4 fermions (2 up, 2 down) with linear attraction and Coulomb repulsion in 3D

In the 3D continuum (ħ = 1), 4 fermions (2 up, 2 down) have H = Σ pᵢ²/2 + Σ (1/(2rᵢⱼ) + rᵢⱼ), with 6 pairs. Bound the lowest energy E at zero total momentum.

Final and intermediate bounds are rounded outwards (lower ones down, upper ones up), with their coefficients rounded in the safe direction. Gaps come from the printed numbers.

1. Hall and Post's identity. At zero total momentum Σ pᵢ² = Σ (pᵢ − pⱼ)²/4, so H is 1/2 of a sum over pairs of h = −∇² + 1/r + 2r. Total spin at least 0 makes at least 3·4·2/8 = 3 of the 6 pairs triplets on average, and those are odd in r. Odd levels lie higher, so that least number is the worst case.

2. A Coulomb envelope. Positive powers of r are convex in 1/r, so they lie above their tangents, and −∇² − g/r ≥ −g²/(2ℓ + 2)² at angular momentum ℓ.
Touching at r = 1.17, h ≥ −∇² + 4.68 − 1.7378/r ≥ 4.68 − 1.7378²/4 ≥ 3.9250 for even pairs.
Touching at r = 1.7, h ≥ −∇² + 6.8 − 4.78/r ≥ 6.8 − 4.78²/16 ≥ 5.3719 for odd pairs.
So E ≥ (3/2)·3.9250 + (3/2)·5.3719 ≥ 13.945.

3. Local energies. If φu > 0 and Q = r(h − ε)(φu)/φ ≥ 0, then h ≥ ε at that angular momentum, by Barta's inequality. The polynomial u is the series solution of Q = 0, cut off and rounded down.
Even pairs are lowest at ℓ = 0.
ε = 4.2, φ = exp(−1.3r): Q = −ru″ − (2 − 2.6r)u′ + (3.6 − 5.89r + 2r²)u.
Then u = 1 + 1.8r gives Q ≥ 5.27r − 8.61r² + 3.6r³ ≥ 0, as 8.61² ≤ 4·5.27·3.6.
ε = 4.42, φ = exp(−1.9r): Q = −ru″ − (2 − 3.8r)u′ + (4.8 − 8.03r + 2r²)u.
Then u = 1 + 2.4r + 2.1r² gives Q ≥ 0.01r + 8.76r² − 12.1r³ + 4.2r⁴ ≥ 0, as 12.1² ≤ 4·8.76·4.2.
ε = 4.53, φ = exp(−2.3r): Q = −ru″ − (2 − 4.6r)u′ + (5.6 − 9.82r + 2r²)u.
Then u = 1 + 2.8r + 3.12r² + 1.72r³ gives Q ≥ 0.02r + 0.04r² + 8.329r³ − 10.66r⁴ + 3.44r⁵ ≥ 0, as 10.66² ≤ 4·8.329·3.44.
Odd pairs are lowest at ℓ = 1.
ε = 5.5, φ = r·exp(−1.5r): Q = −ru″ − (4 − 3r)u′ + (7 − 7.75r + 2r²)u.
Then u = 1 + 1.7r gives Q ≥ 0.2 + 9.25r − 11.2r² + 3.4r³ ≥ 0, as 11.2² ≤ 4·9.25·3.4.
ε = 5.70, φ = r·exp(−2r): Q = −ru″ − (4 − 4r)u′ + (9 − 9.7r + 2r²)u.
Then u = 1 + 2.25r + 1.955r² gives Q ≥ 13.41r² − 14.464r³ + 3.91r⁴ ≥ 0, as 14.464² ≤ 4·13.41·3.91.
ε = 5.85, φ = r·exp(−2.6r): Q = −ru″ − (4 − 5.2r)u′ + (11.4 − 12.61r + 2r²)u.
Then u = 1 + 2.85r + 3.47r² + 2.317r³ + 0.8750r⁴ gives Q ≥ 0.0015r² + 0.0023r³ + 5.8976r⁴ − 6.3998r⁵ + 1.75r⁶ ≥ 0, as 6.3998² ≤ 4·5.8976·1.75.
The first polynomials give E ≥ (3/2)·4.2 + (3/2)·5.5 = 14.55, and the last E ≥ (3/2)·4.53 + (3/2)·5.85 = 15.57.

4. A trial state. Fill the unit oscillator's orbitals, labelled by Cartesian quanta: (0,0,0) (1,0,0) for both spins. The pair distribution follows from the form factors ⟨a|e^(ik·r)|b⟩, quoted without e^(−x/2), where x = k²/2. Each mode contributes the Laguerre polynomial Lₙ(y) on the diagonal, and the squared modulus (m!/n!)y^(n−m)[Lₘ^(n−m)(y)]² between m < n quanta, with y half the square of that component of k. The squared form factors between different orbitals average to x/3 for (0,0,0)(1,0,0).
Averaged over directions, the square of the diagonal form factors' sum is 16 − 16x/3 + 0.8x².
Exchange removes the sum of all squared moduli, 2 + x²/5 (each spin).
Halving the rest, Σ⟨e^(ik·rᵢⱼ)⟩ = (6 − 8x/3 + x²/5)e^(−x). By Fourier transformation, xʲe^(−x) adds to ⟨rˢ⟩ the Gaussian's value times (−s/2)(1 − s/2)…(j − 1 − s/2).
In Σ⟨1/rᵢⱼ⟩ the powers of x count as 1, 1/2, 3/4 times √(2/π), which gives (6 − 4/3 + 0.15)·√(2/π) ≤ 3.8432.
In Σ⟨rᵢⱼ⟩ the powers of x count as 1, −1/2, −1/4 times 2√(2/π), which gives (6 + 4/3 − 0.05)·2√(2/π) ≤ 11.623.
No particle can lose a quantum, so the centre of mass is in its ground state, and the relative motion has the oscillator energy 2 + 9/2 = 13/2, half of it kinetic.

5. The upper bound. Stretching that state by t gives ⟨H⟩ ≤ 13/(4t²) + 1.9216/t + 11.623t. At t = 0.89, E ≤ 16.607.

Result: 15.57 ≤ E ≤ 16.607. Relative to the trial state's kinetic energy, (13/4)/0.89² ≈ 4.10, the gaps are 64.9% (Coulomb envelope), 50.2% (first polynomial) and 25.3% (last polynomial). The pair's numerical solution, which guided each ε, would give 15.958 (uncertified).

Second case. 4 fermions (2 up, 2 down) have H = Σ pᵢ²/2 + Σ (1/rᵢⱼ + rᵢⱼ), with 6 pairs.

1. Hall and Post's identity. At zero total momentum Σ pᵢ² = Σ (pᵢ − pⱼ)²/4, so H is 1/2 of a sum over pairs of h = −∇² + 2/r + 2r. Total spin at least 0 makes at least 3·4·2/8 = 3 of the 6 pairs triplets on average, and those are odd in r.

2. A Coulomb envelope.
Touching at r = 1.32, h ≥ −∇² + 5.28 − 1.4848/r ≥ 5.28 − 1.4848²/4 ≥ 4.7288 for even pairs.
Touching at r = 1.8, h ≥ −∇² + 7.2 − 4.48/r ≥ 7.2 − 4.48²/16 = 5.9456 for odd pairs.
So E ≥ (3/2)·4.7288 + (3/2)·5.9456 ≥ 16.011.

3. Local energies.
Even pairs are lowest at ℓ = 0.
ε = 5.0, φ = exp(−1.2r): Q = −ru″ − (2 − 2.4r)u′ + (4.4 − 6.44r + 2r²)u.
Then u = 1 + 2.2r gives Q ≥ 8.52r − 12.2r² + 4.4r³ ≥ 0, as 12.2² ≤ 4·8.52·4.4.
ε = 5.30, φ = exp(−2r): Q = −ru″ − (2 − 4r)u′ + (6 − 9.3r + 2r²)u.
Then u = 1 + 3r + 3.45r² + 1.86r³ gives Q ≥ 0.08r² + 7.395r³ − 10.40r⁴ + 3.72r⁵ ≥ 0, as 10.40² ≤ 4·7.395·3.72.
ε = 5.39, φ = exp(−2.4r): Q = −ru″ − (2 − 4.8r)u′ + (6.8 − 11.15r + 2r²)u.
Then u = 1 + 3.4r + 4.71r² + 3.44r³ + 1.36r⁴ gives Q ≥ 0.03r + 0.054r² + 0.0115r³ + 6.424r⁴ − 8.284r⁵ + 2.72r⁶ ≥ 0, as 8.284² ≤ 4·6.424·2.72.
Odd pairs are lowest at ℓ = 1.
ε = 6.1, φ = r·exp(−1.5r): Q = −ru″ − (4 − 3r)u′ + (8 − 8.35r + 2r²)u.
Then u = 1 + 2r gives Q ≥ 13.6r − 14.7r² + 4r³ ≥ 0, as 14.7² ≤ 4·13.6·4.
ε = 6.26, φ = r·exp(−1.9r): Q = −ru″ − (4 − 3.8r)u′ + (9.6 − 9.87r + 2r²)u.
Then u = 1 + 2.4r + 2.229r² gives Q ≥ 16.650r² − 17.201r³ + 4.458r⁴ ≥ 0, as 17.201² ≤ 4·16.650·4.458.
ε = 6.42, φ = r·exp(−2.5r): Q = −ru″ − (4 − 5r)u′ + (12 − 12.67r + 2r²)u.
Then u = 1 + 3r + 3.833r² + 2.684r³ + 1.067r⁴ gives Q ≥ 0.004r² + 0.02789r³ + 7.8037r⁴ − 8.1509r⁵ + 2.134r⁶ ≥ 0, as 8.1509² ≤ 4·7.8037·2.134.
The first polynomials give E ≥ (3/2)·5.0 + (3/2)·6.1 = 16.65, and the last E ≥ (3/2)·5.39 + (3/2)·6.42 = 17.715.

4. A trial state. As in the last case.

5. The upper bound. Stretching that state by t gives ⟨H⟩ ≤ 13/(4t²) + 3.8432/t + 11.623t. At t = 0.96, E ≤ 18.688.

Result: 17.715 ≤ E ≤ 18.688. Relative to the trial state's kinetic energy, (13/4)/0.96² ≈ 3.53, the gaps are 75.8% (Coulomb envelope), 57.7% (first polynomial) and 27.6% (last polynomial). The pair's numerical solution would give 18.080 (uncertified).